Bounds on ground-state correlations in the extended Hubbard model on a chain with four-rings, hexagons and five sites per cell at n = 1

Spin-½ electrons move on an infinite one-dimensional lattice with sites A, B, C, D and E in each cell. Each cell's bonds, with the far end's cell offset in brackets, are of three types:
  α: A–B, C–E, C–B(1), E–A(1)
  β: A–C
  γ: A–D, D–C(1)
Coordination numbers are 4 for A and C, and 2 for B, D and E.

  H = Σ_bonds [−t T_ij + V q_i q_j] + Σ_sites (U/2) q_i²,

with T_ij = Σ_σ (c†_iσ c_jσ + h.c.) and q_i = n_i − 1. Here t = 1, V = 1.5 and U = 8. There is n = 1 electron per site, and e is the ground-state energy per site. What can be proved about ⟨q(A0)²⟩ and ⟨q(A0) q(B0)⟩ and about other local means, in any ground state averaged over the translations and point symmetries of H? Sites are named by position, so B1 is site B of cell 1.

Bounds and proved ranges are rounded outwards (lower ends down, upper ends up). Percentages and ratios come from the printed numbers.

Averaging also over spin rotations and the particle–hole symmetry changes none of the means bounded here. The state's expectation values (moments) have the given density, and obey four more kinds of constraint. Minimizing and maximizing a mean over all symmetric moments that do so is a semidefinite program, whose dual certifies the range.

Positivity: ⟨O†O⟩ ≥ 0 for every O on one bond, and for all linear combinations of the following. Operators are taken from windows: those of radius 0 to 3, counted in bonds, around the site D0 hold 1, 3, 9 and 15 sites. The largest supplies c_i; b_i. That of radius 2 supplies S_i; {n_i, n_i²}; c_i c_i; c†_i c_j; c_i c_j; q_i c_j; S_i c_j; c†_i c_j c_j. Here a pair i, j is a bond; b_iσ = (2n_i,−σ − 1)c_iσ; S is the spin. Adjoints and all spin components are included. Positivity is also imposed for all O on the sites A0 C0 D0 E0. These involve 846 moments and give e ≥ −0.573.

Energy: a ground state lies below every trial state. Uncorrelated sites, filled at random so as to minimize just the on-site terms, have energy 0. A Hartree–Fock state in a doubled cell (local spins up to 0.46, hardly any net spin) gives e ≤ −0.401. Matrix-product states of bond dimension 16, 40 and 100 give e ≤ −0.440, −0.459 and −0.463. So the moments' energy is held below −0.463.

Stationarity: ⟨[H, O]⟩ = 0 for every number-conserving O. A search among O of low degree gave nine independent equations with no new moments, raising the bound to −0.572.

Stability: the state is a ground state of H − μN for some chemical potential μ, so ⟨O†[H − μN, O]⟩ ≥ 0. This is imposed for linear combinations of one-site operators from the window of radius 2. Particle–hole symmetry allows μ = 0, so they may add or remove particles. For Hermitian O it is the sum rule ⟨[O, [H, O]]⟩ ≥ 0:
  O = q(A0) gives 2⟨T(A0,B0)⟩ + ⟨T(A0,C0)⟩ + ⟨T(A0,D0)⟩ ≥ 0.

The table has the proved ranges as constraints are added, and then as some are weakened again.
constraints | ⟨q(A0)²⟩ | ⟨q(A0) q(B0)⟩ | seconds
single bonds and energy | 0.007 to 0.840 | −0.840 to 0.219 | <0.1
positivity and energy | 0.066 to 0.397 | −0.181 to 0.001 | 5
+ stationarity | 0.108 to 0.338 | −0.163 to −0.002 | 4
+ stability | 0.108 to 0.338 | −0.163 to −0.002 | 5
all four, with the mean-field ceiling −0.401 | 0.086 to 0.387 | −0.202 to 0.014 | 6
no energy ceiling | 0.000 to 0.739 | −0.581 to 0.031 | 6
no energy ceiling and no stability | 0.000 to 1.000 | −0.960 to 1.000 | 4
For ⟨q(A0)²⟩, stationarity narrows the range by 31%. With no ceiling it is 3.2 times as wide, and there stability cuts 26% of the range. For ⟨q(A0) q(B0)⟩, stationarity narrows the range by 12%. With no ceiling it is 3.8 times as wide, and there stability cuts 69% of the range.

With all constraints, and P_ij = c†_i↑ c†_i↓ c_j↓ c_j↑ + h.c., the proved ranges are these, beside uncertified values.
mean | bonds apart | proved range | best trial state | mean field
⟨q(A0)²⟩ | 0 | 0.108 to 0.338 | 0.152 | 0.149
⟨q(D0)²⟩ | 0 | 0.022 to 0.280 | 0.093 | 0.082
⟨q(B0)²⟩ | 0 | 0.024 to 0.223 | 0.080 | 0.075
⟨T(A0,C0)⟩ | 1 | −0.147 to 1.127 | 0.529 | 0.531
⟨T(A0,D0)⟩ | 1 | 0.186 to 1.046 | 0.648 | 0.557
⟨T(A0,B0)⟩ | 1 | 0.338 to 0.891 | 0.581 | 0.526
⟨S(A0)·S(D0)⟩ | 1 | −0.452 to 0.117 | −0.310 | −0.221
⟨S(A0)·S(B0)⟩ | 1 | −0.439 to −0.003 | −0.301 | −0.219
⟨S(A0)·S(C0)⟩ | 1 | −0.551 to 0.207 | −0.202 | −0.202
⟨S(E0)·S(B1)⟩ | 2 | −0.665 to 0.250 | 0.211 | 0.213
⟨S(C0)·S(D0)⟩ | 2 | −0.557 to 0.219 | 0.140 | 0.192
⟨q(A0) q(B0)⟩ | 1 | −0.163 to −0.002 | −0.036 | −0.035
⟨q(A0) q(D0)⟩ | 1 | −0.170 to 0.007 | −0.042 | −0.039
⟨q(A0) q(C0)⟩ | 1 | −0.193 to 0.077 | −0.034 | −0.035
⟨q(E0) q(B1)⟩ | 2 | −0.119 to 0.137 | −0.003 | −0.003
⟨P(A0,C0)⟩ | 1 | −0.099 to 0.145 | 0.031 | 0.035

The sign of the spin correlation is antiferromagnetic for ⟨S(A0)·S(B0)⟩, and left open for ⟨S(A0)·S(D0)⟩, ⟨S(A0)·S(C0)⟩, ⟨S(E0)·S(B1)⟩ and ⟨S(C0)·S(D0)⟩. The ranges exclude none of the mean-field values. The energy itself is known to 24% of the 0.463 gained over the uncorrelated sites: −0.572 ≤ e ≤ −0.463.